A stack of four layers of electrons and holes

Fermions with the Coulomb interaction fill parallel planes, each with density 1/(πr_s²) and a neutralizing background in that plane, with no tunnelling. In Hartree units, we bound the ground-state energy per particle, ε, for d = 0.4, 1 and 3.

Layer | Height z | Charge | r_s | Flavours | Principal masses
1 | 0 | −1 | 1.5 | 2 | 0.5, 2.5
2 | d | −1 | 2 | 2 | 1, 4
3 | 2d | 1 | 0.8 | 6 | 5, 45
4 | 4d | 1 | 2 | 2 | 1

Bounds on ε are rounded outwards (lower ones down, upper ones up). Gaps and the trial's gain come from the printed numbers.

A layer with ν flavours has kinetic energy at least t = 1/(ν m r_s²), and its Fermi sea has the exchange energy −8/(3π√ν r_s), with m the masses' geometric mean and exchange reduced by the ellipse. From above, each layer is independently a sea, a polarized sea or a crystal (a polarized determinant of Gaussians on a triangular lattice). Let x be its share of the particles.

Layer | Share x | t | Exchange | Best state | Kinetic | Potential
1 | 64/361 | 0.1988 | −0.385 | sea | 0.1988 | −0.3845
2 | 36/361 | 0.0625 | −0.291 | polarized | 0.1250 | −0.4120
3 | 225/361 | 0.0174 | −0.403 | crystal | 0.2492 | −1.1791
4 | 36/361 | 0.1250 | −0.300 | sea | 0.1250 | −0.3001
So Σxt = 0.0648 and ε ≤ −0.658.

From below (Onsager, Lieb–Narnhofer), smear each charge of layer i, and its background, over a ball of radius Rᵢ, and let zᵢⱼ be the layers' distances. By Newton's theorem that can only lower repulsion, and leaves attraction alone if Rᵢ + Rⱼ ≤ zᵢⱼ. The smeared energy is positive, once the self-energies 3x/(5R) are added. A sheet's potential is −2πn|z|, so unsmearing the backgrounds costs xᵢ⟨|zᵢⱼ + h − h′| − zᵢⱼ⟩/r_s,j² for each ordered pair of layers, h and h′ being heights in their balls. Within a layer that's 18xR/(35r_s²). For hollow shells 3/5 and 18/35 become 1/2 and 2/3.

d = 0.4 | 1 | 2 | 3 | 4
R | 0.522 | 0.122 | 0.278 | 1.078
R/r_s | 0.35 | 0.061 | 0.35 | 0.54
self-energy | 0.2038 | 0.4904 | 1.3452 | 0.0555
own background | 0.0212 | 0.0016 | 0.1392 | 0.0138
Opposite charges about touch for 1–3 (0.522 + 0.278 ≤ 0.8), 2–3 (0.122 + 0.278 ≤ 0.4), 1–4 (0.522 + 1.078 ≤ 1.6) and 2–4 (0.122 + 1.078 ≤ 1.2). The overlap 3–4 (0.278 + 1.078 > 0.8) costs 0.0042 and 1–2 (0.522 + 0.122 > 0.4) costs 0.0004. So ε ≥ 0.0648 − 2.0949 − 0.1758 − 0.0046, which certifies −2.211.

d = 1 | 1 | 2 | 3 | 4
R | 1.37 | 0.37 | 0.63 | 1.95
R/r_s | 0.91 | 0.19 | 0.79 | 0.98
self-energy | 0.0776 | 0.1617 | 0.5936 | 0.0307
own background | 0.0555 | 0.0047 | 0.3155 | 0.0250
Opposite charges about touch for 1–3 (1.37 + 0.63 ≤ 2) and 2–3 (0.37 + 0.63 ≤ 1). The overlap 1–2 (1.37 + 0.37 > 1) costs 0.0017 and 3–4 (0.63 + 1.95 > 2) costs 0.0004. So ε ≥ 0.0648 − 0.8636 − 0.4007 − 0.0021, which certifies −1.202.

d = 3 | 1 | 2 | 3 | 4
R | 1.61 | 2.13 | 0.86 | 2.16
R/r_s | 1.1 | 1.1 | 1.1 | 1.1
self-energy | 0.0661 | 0.0281 | 0.4348 | 0.0277
own background | 0.0652 | 0.0273 | 0.4307 | 0.0277
Opposite charges about touch for 2–3 (2.13 + 0.86 ≤ 3). The overlap 1–2 costs less than 0.0001. So ε ≥ 0.0648 − 0.5567 − 0.5509 − 0.0001, which certifies −1.043.

ε ≥ | d = 0.4 | d = 1 | d = 3
equal shells | −2.583 (R = 0.2) | −1.303 (R = 0.5) | −1.148 (R = 0.82)
unequal shells | −1.922 | −1.174 | −1.087
unequal balls | −2.211 | −1.202 | −1.043
best gap/0.723, the trial's gain over Σxt | 175% | 71% | 53%